Band bottom of a body-centred orthorhombic array of quantum dots with space group Imma

A particle in the infinite continuum has H = −∇²/(4π²) + V. The cell is spanned by perpendicular vectors of lengths 1, 1.25 and 1.5, with the extra translation (1/2, 1/2, 1/2). With centres in fractional coordinates, V = −0.4 in balls of radius 0.25 centred at (0, 1/4, 0.45) and (0, 3/4, 0.55); and V = 0 elsewhere. Bound its least energy E₀.

Bounds are rounded outwards (lower ones down, upper ones up), and each term in a sum's upper bound is rounded up. Percentage widths come from the printed numbers.

The balls fill f = 4×(4π/3)×0.25³/1.875 ≈ 0.1396263 of the cell. So ⟨V⟩ ≈ −0.0558505, its variance is σ² ≈ 0.01922, and −0.4 ≤ E₀ ≤ −0.05585. Wave vectors are listed in the reciprocal basis, so exp(2πi G·r) is periodic for integers G = (h, j, l) with h + j + l even, and |G|² = h² + 0.64j² + (4/9)l². The ground state is periodic, and every wave but the constant has kinetic energy t = |G|² ≥ 244/225. Temple's bound is ⟨V⟩ − σ²/(244/225 − 0.4 − ⟨V⟩) ≥ −0.0819. Capping all those t at 244/225 lowers H to 244/225 + V minus 244/225 times the projector on the constant. So E is a lower bound if 244/225 + V − E is positive, with harmonic mean at least 244/225. At E = −0.07931 that mean is 1/(0.1396263/(244/225 − 0.32069) + 0.8603737/(244/225 + 0.07931)) ≈ 1.084452.

The Fourier coefficients are V(G) = V f F S, where F = 3(sin x − x cos x)/x³ at x = 2π|G| × radius, and S is the mean of exp(−2πi G·r) over the centres. Let w sum |V(G)|² over a set of equivalent G, so that by Parseval the w total σ². Among the first shells, it vanishes for (1, 1, 0). Off the constant, H ≥ t − 0.4, so by the Schur complement any E below 154/225 with Σ w/(t − 0.4 − E) ≤ ⟨V⟩ − E is a lower bound. Try E = −0.06602, with F and w calculated from unrounded values:

G | count | t | x | F | S | w | w/(t − 0.33398) ≤
(0, 1, 1) | 4 | 244/225 | 1.64 | 0.757 | −0.309 | 0.0006823 | 0.000910
(1, 0, 1) | 4 | 13/9 | 1.89 | 0.686 | −0.951 | 0.005312 | 0.004784
(0, 0, 2) | 2 | 16/9 | 2.09 | 0.625 | 0.809 | 0.0015938 | 0.001104
(0, 2, 0) | 2 | 2.56 | 2.51 | 0.495 | −1 | 0.001531 | 0.000688
(1, 1, 2) | 8 | 769/225 | 2.90 | 0.375 | 0.588 | 0.001210 | 0.000393
(2, 0, 0) | 2 | 4 | 3.14 | 0.304 | 1 | 0.000576 | 0.000158
(1, 2, 1) | 8 | 901/225 | 3.14 | 0.303 | 0.951 | 0.002079 | 0.000567

The remaining 0.006236, or 32% of σ², has t ≥ 976/225 and adds at most 0.001558. The total, 0.010162, is under ⟨V⟩ − E ≥ 0.010169, so E₀ ≥ −0.06602, which beats −0.07931.

In real space, cut out a ball of radius 0.321 around each dot, with a free (Neumann) wall, which can only lower the energy. These don't overlap, and H ≥ 0 between them. At E = −0.19412 the radial solution sin(qr)/r has q ≈ 2.851, no node, and u′/u ≈ −0.701 at r = 0.25. The outer solution, with decay rate 2.768 and no slope at the wall, has the lower value −0.702 there. Joined, they make a positive u with Hu ≥ Eu, so E₀ ≥ −0.19412, which is no better than −0.06602.

Now keep all waves below t = Λ, and write [g] for a function's matrix in them. Schur's bound subtracts ([V²] − [V]²)/(Λ − 0.4 − E) from [V]. Capping the kinetic energy at Λ replaces [V] by [1/(Λ + V − E)]⁻¹ − Λ + E, since a positive g is at least [1/g]⁻¹. Either way, E is a lower bound if t plus that matrix has no eigenvalue below E.

waves | Λ | Ritz (upper) | Schur | capped | width/(⟨V⟩ − E₀) | time
1 | 1.08 | −0.055 | −0.081 | −0.080 | 306% | 4 ms
15 | 2.56 | −0.0613 | −0.0677 | −0.0672 | 72% | 6 ms
55 | 52/9 | −0.0637 | −0.0649 | −0.0649 | 15% | 12 ms
143 | 11.4 | −0.06384 | −0.06433 | −0.06432 | 5.9% | 37 ms
387 | 21.9 | −0.06398 | −0.06414 | −0.06414 | 2.0% | 0.2 s
981 | 40.3 | −0.064013 | −0.064075 | −0.064074 | 0.75% | 2.3 s

So −0.064074 ≤ E₀ ≤ −0.064013. The table's percentages take ⟨V⟩ − E₀ as 0.0081625. From 143 waves on, the width falls about as Λ^−1.6. The Ritz state has kinetic energy 0.0091, and 18% of its weight in the balls, which fill 14%.

Second-order perturbation theory has Σw/t ≈ 0.000629 + 0.003678 + 0.000897 + 0.000598 + 0.000354 + 0.000144 + 0.000519, plus at most 0.001438. Its energy, in [−0.06411, −0.06266], isn't placed on either side of E₀ by these bounds.

At other strengths:

V scaled by | ⟨V⟩ | capped, one wave | E₀ from 387 waves
−1 | 0.05585 | 0.04198 | [0.04919, 0.04931]
0.25 | −0.01396 | −0.01515 | [−0.014439, −0.014430]
1 | −0.05585 | −0.07931 | [−0.06414, −0.06398]
4 | −0.22340 | −0.81341 | [−0.4060, −0.4024]